Free energy of a lattice gas with plaquette interactions

Each site of the infinite square lattice is empty (0) or occupied (1). Every 2×2 block has Boltzmann weight 2 with no particle, one particle or just a diagonal pair; 1 with just an adjacent pair or three particles; and is otherwise forbidden. Bound κ = lim Z^(1/N), where Z sums these weights on a rectangle of N sites with free boundaries. The free energy per site is −kT ln κ.

Bounds are rounded outwards (lower ones down, upper ones up). Gaps and percentages come from the printed numbers.

Let λₙ and μₙ be the growth factors of Z per row on an open strip and on a cylinder, with rows of n sites. Building Z column by column instead uses a matrix S that is symmetric, because the weights are mirror symmetric. Rayleigh's principle for S, with half of a strip as trial vector, gives κ^(n−m) ≥ λₙ/λₘ for odd m < n, and tr Sⁿ gives κⁿ ≤ μₙ for even n (Calkin–Wilf).

Each growth factor is the top eigenvalue of a transfer matrix T. Rows equivalent under spatial symmetry form one class. Entry (i, j) sums the weights of all rows of class j that can follow one of class i. Rows that are forbidden, or that nothing can follow, are left out.

Strip of 1, on 0, 1: T = [1 1; 1 1], so λ₁ = 2.
Strip of 2, on 00, 01, 11: T = [2 4 1; 2 3 1; 1 2 0] has the characteristic factor x³ − 5x² − 5x − 1, so λ₂ ≈ 5.8794.
Cylinder of 2, joined both ways round, on 00, 01, 11: T = [4 8 1; 4 5 1; 1 2 0] has the characteristic factor x³ − 9x² − 15x − 3, so μ₂ ≈ 10.461.
Strip of 3, on 000, 001, 010, 011, 101, 111: T = [4 8 4 4 4 1; 4 6 4 4 2 1; 4 8 1 2 4 1; 2 4 1 1 2 0; 4 4 4 4 1 1; 1 2 1 0 1 0] maps (54, 45, 44, 23, 38, 12) to (1008, 842, 830, 431, 714, 226), so 1008/54 ≤ λ₃ ≤ 830/44. Numerically, λ₃ ≈ 18.740.
Cylinder of 3, on 000, 001, 011, 111: T = [8 24 12 1; 8 18 8 1; 4 8 4 0; 1 3 0 0] maps (56, 45, 21, 6) to (1786, 1432, 668, 191), so 668/21 ≤ μ₃ ≤ 1786/56. Numerically, μ₃ ≈ 31.842.
Strip of 4, on 0000, 0001, 0010, 0011, 0101, 0110, 0111, 1001, 1011, 1111: T = [8 16 16 8 16 4 4 8 8 1; 8 12 16 8 12 4 4 4 6 1; 8 16 10 6 10 2 3 8 6 1; 4 8 6 2 6 2 1 4 2 0; 8 12 10 6 9 2 3 4 5 1; 4 8 4 4 4 0 0 4 4 0; 2 4 3 1 3 0 0 2 1 0; 8 8 16 8 8 4 4 2 4 1; 4 6 6 2 5 2 1 2 2 0; 1 2 2 0 2 0 0 1 0 0] maps (56, 47, 45, 23, 38, 21, 11, 39, 20, 6) to (3318, 2782, 2681, 1393, 2279, 1260, 670, 2324, 1183, 355), so 1183/20 ≤ λ₄ ≤ 670/11. Numerically, λ₄ ≈ 59.560.
Cylinder of 4, on 0000, 0001, 0011, 0101, 0111, 1111: T = [16 64 32 32 16 1; 16 52 24 20 12 1; 8 24 12 8 4 0; 16 40 16 17 10 1; 4 12 4 5 1 0; 1 4 0 2 0 0] maps (205, 163, 75, 133, 37, 11) to (20971, 16671, 7664, 13642, 3778, 1123), so 1123/11 ≤ μ₄ ≤ 13642/133. Numerically, μ₄ ≈ 102.32.

Each eigenvalue lies between a Rayleigh quotient and the largest ratio (Tv)ᵢ/vᵢ of a positive vector (Collatz–Wielandt), and what follows uses those enclosures unrounded, or the exact values. The table takes the best m, and gives the least gap so far in ln κ over the estimated entropy, Δ ≈ 0.553 per site.
n | m | κ ≥ | κ ≤ | gap/Δ | time
2 | 1 | 2.9396 | 3.2344 | 17% | <0.01 s
3 | 1 | 3.0610 | – | 10% | <0.01 s
4 | 3 | 3.1783 | 3.1805 | 0.13% | <0.01 s
5 | 3 | 3.1785 | – | 0.11% | <0.01 s
6 | 5 | 3.178681 | 3.178772 | 0.0052% | <0.01 s
7 | 5 | 3.178682 | – | 0.0051% | <0.01 s
8 | 7 | 3.1786829 | 3.1786885 | 0.00032% | <0.01 s
9 | 7 | 3.1786829 | – | 0.00032% | <0.01 s
10 | 9 | 3.17868293 | 3.17868332 | 2.2×10⁻⁵% | <0.01 s
11 | 9 | 3.17868293 | – | 2.2×10⁻⁵% | <0.01 s
12 | 11 | 3.178682935 | 3.178682964 | 1.6×10⁻⁶% | 0.03 s

Parity matters here: λ₃/λ₂ = 3.1873 exceeds κ and μ₃^(1/3) = 3.1696 is below κ. In ln κ, the row n = 4 lies 0.022% of Δ below the best lower bound and 0.10% above the best upper one, whereas the naive λ₄^(1/4) = 2.778 lies 24% below the lower.

Altogether 1.1564669396 ≤ ln κ ≤ 1.1564669488. Averaging each interaction independently, like Pauling, gives κ ≈ 2 × 11/8 = 2.7500, whose logarithm lies 26% of Δ below the lower bound.